The anatomy of a DQG certificate for the pentadienyl cation (C₅H₇⁺) with C2–C3 at 2.4 Å, (10e, 10o)

The model geometry is planar C2v, with these bond lengths in Å: C1–C2, C4–C5 1.36; C2–C3, C3–C4 1.40; C1–H1, C5–H7 1.08; C1–H2, C5–H6 1.08; C2–H3, C4–H5 1.08; C3–H4 1.09. Angles: C4–C3–C2 124°, C1–C2–C3 122°, H3–C2–C3 118°, H1–C1–C2 121°, H2–C1–C2 122°. Dihedrals: C4–C3–C2–C1 180°, H1–C1–C2–C3 180°. From there C2–C3 is set to 2.4 Å, the pieces moving rigidly. H is the Coulomb Hamiltonian of 10 electrons in the 10 natural orbitals of a ¹A′ CASSCF/6-31G solution, with 13 inner orbitals (13 a′) kept full. This finite model is defined by its integrals in double precision, and its lower bounds say nothing about the continuum.

Orbitals (Cs labels; main atomic weights):
1 (a′): σ(C1–C2); C1 2p 34%, C2 2p 28%, C2 2s 15%
2 (a′): σ(C3–C4); C4 2p 36%, C3 2p 28%, C3 2s 14%
3 (a″): π(C3–C4, C4–C5); C4 2p 50%, C3 2p 26%
4 (a″): π(C1–C2); C2 2p 53%, C1 2p 46%
5 (a′): σ(C2–C3); C3 2p 47%, C2 2p 30%
6 (a′): σ*(C2–C3); C2 2p 44%, C3 2p 27%
7 (a″): π*(C1–C2); C1 2p 53%, C2 2p 46%
8 (a″): π*(C3–C4); C3 2p 72%, C5 2p 14%
9 (a′): σ*(C3–C4); C3 2p 31%, C4 2p 29%, C4 2s 20%
10 (a′): σ*(C1–C2); C2 2p 29%, C1 2p 28%, C1 2s 22%

The determinant Φ with occupations |2222200000⟩ lies at −192.8509 hartree. E is H's lowest singlet eigenvalue, in millihartree (mEh) from there, and −E will be called the correlation energy. Which spin and symmetry blocks of the D, Q and G conditions carry the lower bound, and which squares hold its slack?

Energy bounds are rounded outwards (lower ones down, upper ones up). The gaps and percentages that follow come from the printed numbers, except the channels' shares in Φ and Ψ, which are rounded to add up to 100%.

⟨H⟩ is linear in the one- and two-electron density matrices (the moments), so its minimum under conditions that every state obeys is a lower bound, here certified in interval arithmetic. The minimizing moments are called the optimum. With annihilators a, occupations n = a†a and their total N, ⟨B†B⟩ ≥ 0 for any linear combination B of monomials aa (D), a†a† (Q) or a†a (G). The moments are spin-invariant, and obey the sum rules ⟨X(N − 10)⟩ = ⟨XS_z⟩ = 0 for X = 1 or a†a. So the 10 electrons form 15 singlet and 30 triplet pairs, as do the 10 holes. The singlet operators are P(p,q) = (a_p↑a_q↓ + a_q↑a_p↓)/√2, P(p,p) = a_p↑a_p↓ and C(p,q) = (a†_p↑a_q↑ + a†_p↓a_q↓)/√2, and the triplets are represented by R(p,q) = a_p↑a_q↑ and M(p,q) = a†_p↑a_q↓. Each condition thus splits into a singlet and a triplet channel, which are matrices with a row for each operator.

Full CI (9,772 ¹A′ functions) gives a state Ψ with the leading weights |2222200000⟩ 0.834, |2222020000⟩ 0.061, |2220202000⟩ 0.033, |2202200200⟩ 0.017, |2212110100⟩ 0.0072, |1221201001⟩ 0.0071 and occupations 1.980, 1.979, 1.939, 1.905, 1.843, 0.157, 0.094, 0.065, 0.020, 0.019. Ψ proves E ≤ −168.45 and is numerically exact, so a lower bound's gap to that is its own slack. DQG gives E ≥ −188.19 in 3.2 s, a gap of 19.74 mEh, or 12% of the correlation energy.

The multipliers found write H − L = Σ w B†B, with L the bound and w ≥ 0 in mEh, up to the sum rules and the spin average. So in Φ the squares add up to −L = 188.19 mEh. These are the largest, with the leading terms of each normalized B (all such details are uncertified).
block | terms of B that annihilate Φ | its other terms | w | ⟨B†B⟩ in Φ | product
G singlet A′ | 0.70 C(1,10) − 0.44 C(2,9) + 0.31 C(4,7) + … | 0.14 C(7,4) − 0.11 C(6,5) + 0.08 C(10,1) − 0.07 C(8,3) − 0.05 C(9,2) + … | 1134 | 0.047 | 53.3
G singlet A′ | 0.66 C(2,9) + 0.38 C(1,10) + 0.30 C(1,9) + … | −0.19 C(5,5) + 0.12 C(8,3) + 0.09 C(7,4) + 0.08 C(2,2) + 0.07 C(1,1) + … | 1208 | 0.033 | 39.9
G singlet A′ | 0.41 C(9,9) − 0.40 C(10,10) − 0.31 C(5,6) + … | −0.29 C(1,1) + 0.28 C(2,2) − 0.25 C(4,4) + 0.20 C(3,3) − 0.09 C(6,5) + … | 1902 | 0.0088 | 16.7
G triplet A′ | 0.86 M(1,10) − 0.34 M(2,10) + 0.26 M(4,7) + … | −0.09 M(7,4) − 0.07 M(10,1) + 0.04 M(6,5) + 0.03 M(10,2) + 0.02 M(6,1) + … | 566 | 0.016 | 9.06
That is 63% of the sum.

In Ψ they add up to the gap, and the bound would be exact if every B annihilated Ψ. These are the largest there.
block | terms of B that annihilate Φ | its other terms | w | ⟨B†B⟩ in Ψ | product
G singlet A′ | 0.41 C(9,9) − 0.40 C(10,10) − 0.31 C(5,6) + … | −0.29 C(1,1) + 0.28 C(2,2) − 0.25 C(4,4) + 0.20 C(3,3) − 0.09 C(6,5) + … | 1902 | 0.0013 | 2.47
G singlet A′ | 0.70 C(1,10) − 0.44 C(2,9) + 0.31 C(4,7) + … | 0.14 C(7,4) − 0.11 C(6,5) + 0.08 C(10,1) − 0.07 C(8,3) − 0.05 C(9,2) + … | 1134 | 0.00072 | 0.816
G singlet A′ | 0.66 C(2,9) + 0.38 C(1,10) + 0.30 C(1,9) + … | −0.19 C(5,5) + 0.12 C(8,3) + 0.09 C(7,4) + 0.08 C(2,2) + 0.07 C(1,1) + … | 1208 | 0.00067 | 0.809
D triplet A′ | 0.81 R(1,10) + 0.48 R(4,7) − 0.31 R(2,10) + … | none above 0.01 | 886 | 0.00081 | 0.718
That is 24% of the sum.

Each channel's share of those two sums, over all its squares before rounding, and the bound without it:
channel | rows | in Φ | in Ψ | E ≥ without it | factor on the gap
D singlet | 55 | 8% | 8% | −195.2 | ×1.36
D triplet | 45 | < 1% | 7% | −190.8 | ×1.13
Q singlet | 55 | 7% | 7% | −196.0 | ×1.40
Q triplet | 45 | < 1% | 4% | −189.5 | ×1.07
G singlet | 100 | 70% | 58% | −3142 | ×151
G triplet | 100 | 15% | 16% | −203.6 | ×1.78

Without the G singlet, the optimum violates G, for example on orbitals 3 [π(C3–C4, C4–C5)], 5 [σ(C2–C3)], 6 [σ*(C2–C3)] and 10 [σ*(C1–C2)]. Take B₁ = n₁₀↓, B₂ = n₃↑ and B₃ = a†₅↑a₆↑.
rounded mean of | Ψ | optimum
B₁†B₁ = n₁₀↓ | 0.009 | 0.500
B₂†B₂ = n₃↑ | 0.969 | 0.500
B₃†B₃ = (1−n₅↑)n₆↑ = n₆↑ − n₅↑n₆↑ | 0.073 | 0.233
B₁†B₂ = n₃↑n₁₀↓ | 0.009 | 0.496
B₁†B₃ = n₁₀↓a†₅↑a₆↑ | 0.000 | −0.237
B₂†B₃ = n₃↑a†₅↑a₆↑ | −0.001 | 0.296
For B = B₁ − B₂ + B₃, the last column gives ⟨B†B⟩ = 0.500 + 0.500 + 0.233 − 2×0.496 − 2×0.237 − 2×0.296 = −0.825, against 1.035 in Ψ.

Without the G triplet, the optimum violates G, for example on orbitals 4 [π(C1–C2)] and 8 [π*(C3–C4)]. Take B₁ = a†₄↑a₄↓ and B₂ = a†₈↑a₈↓.
rounded mean of | Ψ | optimum
B₁†B₁ = (1−n₄↑)n₄↓ = n₄↓ − n₄↑n₄↓ | 0.009 | 0.014
B₂†B₂ = (1−n₈↑)n₈↓ = n₈↓ − n₈↑n₈↓ | 0.010 | 0.012
B₁†B₂ = a†₄↓a₄↑a†₈↑a₈↓ = a†₄↓a†₈↑a₈↓a₄↑ | −0.001 | −0.021
In the last column the cross term's size exceeds the Cauchy–Schwarz limit √(0.014×0.012) = 0.013. For B = B₁ + B₂, ⟨B†B⟩ = 0.014 + 0.012 − 2×0.021 = −0.016, against 0.017 in Ψ.

Without the Q singlet, the optimum violates Q, for example on orbitals 3 [π(C3–C4, C4–C5)] and 8 [π*(C3–C4)]. Take B₁ = a†₈↑a†₈↓ and B₂ = a†₃↑a†₃↓.
rounded mean of | Ψ | optimum
B₁†B₁ = (1−n₈↑)(1−n₈↓) = 1 − n₈↑ − n₈↓ + n₈↑n₈↓ | 0.958 | 0.919
B₂†B₂ = (1−n₃↑)(1−n₃↓) = 1 − n₃↑ − n₃↓ + n₃↑n₃↓ | 0.022 | 0.014
B₁†B₂ = a₈↓a₈↑a†₃↑a†₃↓ = a†₃↑a†₃↓a₈↓a₈↑ | −0.138 | −0.168
In the last column the cross term's size exceeds the Cauchy–Schwarz limit √(0.919×0.014) = 0.113. For B = B₁ + 4B₂, ⟨B†B⟩ = 0.919 + 16×0.014 − 8×0.168 = −0.201, against 0.206 in Ψ.

Without the D singlet, the optimum violates D, for example on orbitals 5 [σ(C2–C3)], 6 [σ*(C2–C3)] and 9 [σ*(C3–C4)]. Take B₁ = a₅↓a₅↑, B₂ = a₆↓a₆↑ and B₃ = a₉↓a₉↑.
rounded mean of | Ψ | optimum
B₁†B₁ = n₅↑n₅↓ | 0.912 | 0.903
B₂†B₂ = n₆↑n₆↓ | 0.069 | 0.087
B₃†B₃ = n₉↑n₉↓ | 0.005 | 0.007
B₁†B₂ = a†₅↑a†₅↓a₆↓a₆↑ | −0.248 | −0.274
B₁†B₃ = a†₅↑a†₅↓a₉↓a₉↑ | −0.006 | −0.043
B₂†B₃ = a†₆↑a†₆↓a₉↓a₉↑ | 0.002 | −0.015
For B = B₁ + 3B₂ + 3B₃, the last column gives ⟨B†B⟩ = 0.903 + 9×0.087 + 9×0.007 − 6×0.274 − 6×0.043 − 18×0.015 = −0.423, against 0.090 in Ψ.

Without the D triplet, the optimum violates D, for example on orbitals 4 [π(C1–C2)] and 7 [π*(C1–C2)]. For B = a₇↑a₄↑, B†B = n₄↑n₇↑ has the mean 0.003 in Ψ, but −0.003 in that optimum.

Dropping a single symmetry block of G gives these lower bounds, and factors on the gap.
symmetry | rows | singlet | triplet
A′ | 52 | −3140 (×151) | −203.5 (×1.78)
A″ | 48 | −198.1 (×1.50) | −188.38 (×1.01)